Closed-form bounds for a benzenoid C₂₈H₁₄ hydrocarbon of eight rings in the Hubbard model

The molecule is C₂₈H₁₄, with the SMILES c1cc2ccc3ccc4c5cccc6ccc7ccc8c(c1)c2c3c4c8c7c65. Its 28 carbons, numbered in that order, have one π orbital each, and the 35 bonds are 1–2–…–22, 23–24–25–26–27–28, 1–22, 3–23, 6–24, 9–25, 10–28, 14–28, 17–27, 20–26 and 21–23. The Hamiltonian is H = −t Σ hᵢⱼ + U Σ nᵢ↑nᵢ↓, where hᵢⱼ = Σσ (c†ᵢσ cⱼσ + h.c.) hops along a bond. Here t = 1 and U = 6, so energies are in units of t.

We bracket E₀, the lowest energy of this finite lattice model with 28 π electrons, from the bond graph and its spectrum. Working figures are rounded, while bounds come from interval arithmetic.

Bounds are rounded outwards (lower ones down, upper ones up), and working figures to the nearest. Gaps and percentages come from the printed bounds, and a percentage after “at least” is rounded down.

The graph is bipartite, with the 14 atoms 1, 3, 5, 7, 9, 11, 13, 15, 17, 19, 21, 24, 26 and 28 on one sublattice and 14 on the other, so by Lieb's theorem the ground state has spin 0. Its adjacency matrix A has no zero eigenvalues, and the eigenvalues are ±x, where y = x² solves y¹⁴ − 35y¹³ + 539y¹² − … + 961 = 0. So x = 2.6927, 2.3866, 2.1356, 1.9591, 1.7972, 1.4779, 1.3830, 1.3378, 1.1626, 1 (twice), 0.7483, 0.6874 and 0.3923. Dropping the repulsion gives E₀ ≥ −2Σx ≥ −40.322.

Langer and Mattis's bound splits H − 42 by spin, into two copies of Tσ + 1.5Σsᵢ(nᵢσ − ½), where Tσ is one spin's hopping and sᵢ = 2nᵢ,−σ − 1 = ±1 is conserved. With s the diagonal matrix of those signs, each is at least −½tr√(A² + 2.25 − 1.5(As + sA)). Changing sign on one sublattice reverses only the last term, so by concavity it can be dropped:
E₀ ≥ 42 − tr√(A² + 2.25) ≈ 42 − 2(3.0823 + 2.8188 + 2.6097 + 2.4674 + 2.3409 + 2.1058 + 2.0403 + 2.0099 + 1.8978 + 2×1.8028 + 1.6763 + 1.6500 + 1.5505) = −17.7106, and the certified bound is E₀ ≥ −17.711.

Counting closed walks avoids the eigenvalues. From tr A² = 70, Jensen's inequality gives E₀ ≥ 42 − 28√(5/2 + 2.25) ≥ −19.025. The graph has 35 bonds, 56 two-bond paths, 92 three-bond paths, 14 three-armed stars and eight 6-cycles, so tr A⁴ = 2×35 + 4×56 = 294 and tr A⁶ = 2×35 + 12×56 + 6×92 + 12×14 + 12×8 = 1558. The Gauss rule with these moments of y = x² has nodes at the roots of 119y² − 823y + 808, 1.1847 and 5.7312, with weights 19.8998 and 8.1002. It can only overestimate √(y + 2.25), whose fourth derivative is negative, so E₀ ≥ −17.765, which recovers 96% of the 1.314 that Jensen lost.

For upper bounds, let the two spins fill the negative levels of −A with opposite staggered potentials ±Δ. At Δ = 2.6, with ω = √(x² + Δ²), each eigenvalue ±x contributes −x²/ω to the hopping energy and Δ/ω to the total staggered moment.

x | eigenvalues | ω | x²/ω | Δ/ω
2.6927 | 2 | 3.7431 | 1.9371 | 0.6946
2.3866 | 2 | 3.5293 | 1.6139 | 0.7367
2.1356 | 2 | 3.3646 | 1.3555 | 0.7728
1.9591 | 2 | 3.2555 | 1.1790 | 0.7986
1.7972 | 2 | 3.1607 | 1.0219 | 0.8226
1.4779 | 2 | 2.9907 | 0.7303 | 0.8694
1.3830 | 2 | 2.9449 | 0.6495 | 0.8829
1.3378 | 2 | 2.9240 | 0.6121 | 0.8892
1.1626 | 2 | 2.8481 | 0.4746 | 0.9129
1.0000 | 4 | 2.7857 | 0.3590 | 0.9333
0.7483 | 2 | 2.7055 | 0.2070 | 0.9610
0.6874 | 2 | 2.6893 | 0.1757 | 0.9668
0.3923 | 2 | 2.6294 | 0.0585 | 0.9888

The hopping energy is −21.4662, and the moment per atom is m = 0.86878. Each atom's double occupancy is (1 − mᵢ²)/4, and uneven moments only lower the total, so this spin-density wave's repulsion is at most 42(1 − m²) ≈ 10.2993, and E₀ ≤ −11.166. A self-consistent unrestricted determinant reaches −11.187, with |n↑ − n↓| = 0.89 (1, 2, 4, 5, 7, 8, 11, 12, 13, 15, 16, 18, 19, 22), 0.85 (23, 28) and 0.84 (3, 6, 9, 10, 14, 17, 20, 21, 24, 25, 26, 27) on the atoms in brackets.

A product of singlets puts the six-electron ground state on the hexagons {1, 2, 3, 21, 22, 23}, {6, 7, 8, 9, 24, 25}, {10, 11, 12, 13, 14, 28} and {17, 18, 19, 20, 26, 27} (at most −2.6485 each) and the two-electron one on 4–5 and 15–16 (3 − √13 = −0.6056 each). The other nine bonds average to zero, so E₀ ≤ −11.805.

With the product of singlets, −17.711 ≤ E₀ ≤ −11.805, a gap of 50% of that state's binding energy from separate atoms. A matrix-product state of bond dimension 200 reaches −13.913, so at least 35% of that gap is on the upper side. Redoing the closed-form constructions at other U, with Δ retuned (to 0, the free determinant, for U ≤ 2), gives:

U | E₀ ≥ | ≤ spin-density wave | ≤ product of singlets | gap to the best of these
0.5 | −37.018 | −36.821 | −32.631 | 0.54%
1 | −34.091 | −33.321 | −29.527 | 2.3%
2 | −29.209 | −26.321 | −24.109 | 11%
4 | −22.269 | −15.970 | −16.331 | 36%
8 | −14.562 | −8.530 | −9.136 | 59%
16 | −8.254 | −4.346 | −4.733 | 74%